Choosing moments to bound the energy of a seven-site cluster with eight bonds in the Hubbard model

The seven sites have one orbital each, and the eight bonds are 1–2–3, 1–3, 1–4, 1–7, 2–4, 2–5 and 2–6. The Hamiltonian is H = −t Σ hᵢⱼ + U Σ nᵢ↑nᵢ↓, where hᵢⱼ = Σσ (c†ᵢσ cⱼσ + h.c.) hops along a bond. Here t = 1 and U = 4, so energies are in units of t.

E₀ is the lowest energy of this finite lattice model with eight electrons. Which of 11 families of constraints raise a lower bound on it most cheaply?

Bounds are rounded outwards (lower ones down, upper ones up), and in the table of candidates, shares between 1.5% and 2% are rounded down. Unless stated otherwise, gaps and percentages come from the printed numbers.

The one-electron levels are −2.903, −0.806, 0 (three times), 1.709 and 2, so eight free electrons leave an open shell, with four in the three orbitals at 0, at a total of −7.42. With the interaction, the best determinant found, with Sᶻ = 1, gives E₀ ≤ −0.1487, and a Lanczos vector of spin 0 over 1225 determinants gives E₀ ≤ −0.6970. Their difference, 0.5483, serves as the correlation energy.

A ground state makes the matrix ⟨A†B⟩ positive semidefinite for A, B in any list of operators, and has ⟨A†(Σnᵢ − 8)⟩ = 0, so the least ⟨H⟩ under these conditions is a lower bound. The first list has 1, cᵢσ, nᵢ, nᵢ↑nᵢ↓, cᵢ↑cᵢ↓, the spins Sᵢ and their adjoints. Averaging over spin rotations and the four permutations of the sites that preserve H leaves 92 unknown moments, and the bound is −3.3911. No state has the optimal moments found. They make site 2 empty, single and double with probabilities p₀ = 0.000, p₁ = 1.000 and p₂ = 0.000, for which Cauchy–Schwarz limits √(⟨h₁₂⟩² + ⟨h₂₃⟩² + ⟨h₂₄⟩² + ⟨h₂₅⟩² + ⟨h₂₆⟩²) to √(8p₁)(√p₀ + √p₂) = 0.00, yet they have √(0.541² + 0.733² + 0.733² + 1.115² + 1.115²) = 1.96.

At site 1 the equations of motion are
  [c₁↑, H] = −c₂↑ − c₃↑ − c₄↑ − c₇↑ + 4n₁↓c₁↑,
  [n₁↓c₁↑, H] = 4n₁↓c₁↑ − (n₁↓c₂↑ − S⁻₁c₂↓ + c†₂↓c₁↑c₁↓) − (n₁↓c₃↑ − S⁻₁c₃↓ + c†₃↓c₁↑c₁↓) − (n₁↓c₄↑ − S⁻₁c₄↓ + c†₄↓c₁↑c₁↓) − (n₁↓c₇↑ − S⁻₁c₇↓ + c†₇↓c₁↑c₁↓).
They suggest some of these 11 candidates, each taken together with adjoints, spin-rotated images and i ↔ j:
- Hubbard operators: nᵢ↓cᵢ↑ on the 7 sites
- bond hops: c†ᵢσ cⱼσ′ on the 8 bonds
- spin-dressed electrons: Sᶻᵢcⱼ↑ + S⁻ᵢcⱼ↓ on the 8 bonds
- charge-dressed electrons: nᵢcⱼ↑ on the 8 bonds
- pair-dressed holes: c†ⱼ↓cᵢ↑cᵢ↓ on the 8 bonds
- spin twists: Sᵢ×Sⱼ on the 8 bonds
- distant pair dressings: c†ₖ↓cᵢ↑cᵢ↓ on the 11 pairs i, k two bonds apart
- distant hops: c†ᵢσ cₖσ′ on the 11 pairs i, k two bonds apart
- three-site operators: the spin-½ parts of c†cc, one factor per site, on the 14 connected triples
- two-site density matrices: ρ ⪰ 0 on the 8 bonds
- stationarity conditions: ⟨[H, A†B]⟩ = 0, true of any eigenstate, for A and B of the form cᵢ↑ or nᵢ↓cᵢ↑

Each round tries every candidate left. The table gives the share of the remaining gap that it closes, and in brackets the moments that it adds. Of those that close at least 2% and a third of the round's largest share, the best per added moment is kept. A row ends when its family is kept. We stop after six rounds. Figures for sets whose bounds aren't printed use unrounded values.

candidate | round 1 | round 2 | round 3 | round 4 | round 5 | round 6
Hubbard operators | 73% (34)
bond hops | 56% (103) | 11% (93) | 12% (69)
spin-dressed electrons | 0% (97) | 53% (112)
charge-dressed electrons | 29% (95) | 15% (110) | 18% (142) | 9% (121) | 11% (163)
pair-dressed holes | 37% (85) | 12% (111) | 17% (141) | 14% (121)
spin twists | 0% (14) | 0% (14) | 1% (14) | 1% (22) | 0.3% (22) | 0.3% (22)
distant pair dressings | 1.7% (108) | 1.7% (138) | 4% (207) | 5% (203) | 7% (245) | 9% (282)
distant hops | 1% (128) | 1% (118) | 9% (98) | 8% (128) | 6% (111) | 5% (103)
three-site operators | 0% (640) | 13% (778) | 32% (870) | 28% (807) | 29% (776) | 44% (707)
two-site density matrices | 29% (15) | 6% (0) | 4% (0) | 2% (0) | 3% (0) | 0.5% (0)
stationarity conditions | 0% (42) | 7% (29) | 3% (29) | 1.7% (22) | 3% (16) | 12% (0)

round | added | moments | largest block | seconds for the kept set | E₀ ≥ | gap/correlation energy
1 | Hubbard operators | 126 | 10 | 0.04 | −1.4266 | 133%
2 | spin-dressed electrons | 238 | 20 | 0.09 | −1.0428 | 63%
3 | bond hops | 307 | 20 | 0.1 | −1.0024 | 56%
4 | pair-dressed holes | 428 | 30 | 0.2 | −0.9607 | 48%
5 | charge-dressed electrons | 591 | 40 | 0.4 | −0.9314 | 43%
6 | three-site operators | 1298 | 79 | 3.0 | −0.8291 | 24%

The spin-dressed electrons work together with the Hubbard operators: they raise the bound by under 0.001 in round 1, but by 0.3838 in round 2. Once the Hubbard operators are in, the gain from bond hops falls from 1.507 to 0.081. Leaving one family out of the final set multiplies its gap by 1.66 (Hubbard operators), 2.0 (spin-dressed electrons), 1.00 (bond hops), 1.30 (pair-dressed holes), 1.41 (charge-dressed electrons) and 1.77 (three-site operators).

Here are some uncertified moments of the optima found, beside the symmetry-averaged trial state's. Spin correlations are left out where the energy needn't fix them yet.

moment | round 1 | round 2 | round 6 | trial state
⟨n₁⟩ | 1.222 | 1.157 | 1.136 | 1.135
⟨n₂⟩ | 1.200 | 1.154 | 1.124 | 1.135
⟨n₃⟩ | 1.146 | 1.142 | 1.182 | 1.135
⟨n₅⟩ | 1.080 | 1.121 | 1.106 | 1.122
⟨n₇⟩ | 1.127 | 1.163 | 1.162 | 1.217
⟨n₁↑n₁↓⟩ | 0.280 | 0.246 | 0.232 | 0.232
⟨n₂↑n₂↓⟩ | 0.280 | 0.253 | 0.234 | 0.245
⟨n₃↑n₃↓⟩ | 0.171 | 0.175 | 0.208 | 0.163
⟨n₅↑n₅↓⟩ | 0.099 | 0.144 | 0.132 | 0.147
⟨n₇↑n₇↓⟩ | 0.148 | 0.190 | 0.192 | 0.247
⟨h₁₂⟩ | 0.367 | 0.459 | 0.530 | 0.532
⟨h₁₃⟩ | 0.796 | 0.777 | 0.707 | 0.593
⟨h₁₇⟩ | 1.128 | 1.119 | 1.137 | 1.303
⟨h₂₃⟩ | 0.666 | 0.660 | 0.654 | 0.594
⟨h₂₅⟩ | 1.000 | 0.950 | 0.901 | 0.931
⟨S₁·S₂⟩ | – | 0.005 | −0.009 | −0.017
⟨S₁·S₃⟩ | – | −0.143 | −0.070 | −0.014
⟨S₁·S₇⟩ | – | −0.289 | −0.316 | −0.379
⟨S₂·S₃⟩ | – | −0.113 | −0.053 | 0.002

The mean occupations per one-electron orbital, each rounded on its own, are:

level | round 1 | round 2 | round 6 | trial state
−2.903 | 1.992 | 1.946 | 1.943 | 1.946
−0.806 | 1.869 | 1.875 | 1.823 | 1.819
0.000 | 1.221 | 1.247 | 1.246 | 1.223
1.709 | 0.284 | 0.236 | 0.257 | 0.286
2.000 | 0.193 | 0.202 | 0.241 | 0.279

With the multipliers checked in interval arithmetic, the families kept give −0.8291 ≤ E₀ ≤ −0.6970. For other values of U, here is the bracket with the first list and Hubbard operators, and the share of it that one more family closes.

U | −8 | −2 | 1 | 2 | 8 | 16
E₀ ≤ | −34.314 | −13.340 | −5.441 | −3.682 | 4.117 | 12.600
E₀ ≥ | −35.135 | −13.756 | −5.724 | −4.160 | 3.109 | 11.456
bond hops | 24% | 11% | 20% | 16% | 13% | 9%
spin-dressed electrons | 17% | 19% | 58% | 53% | 67% | 73%
charge-dressed electrons | 51% | 34% | 12% | 11% | 32% | 49%
pair-dressed holes | 38% | 31% | 10% | 10% | 13% | 5%
spin twists | 0% | 0% | 0% | 0% | 0% | 0%
distant pair dressings | 6% | 15% | 6% | 3% | 3% | 2%
distant hops | 0% | 0% | 3% | 2% | 1% | 0%
three-site operators | 14% | 21% | 15% | 15% | 10% | 8%
two-site density matrices | 5% | 3% | 10% | 7% | 32% | 61%
stationarity conditions | 2% | 0.4% | 2% | 3% | 12% | 7%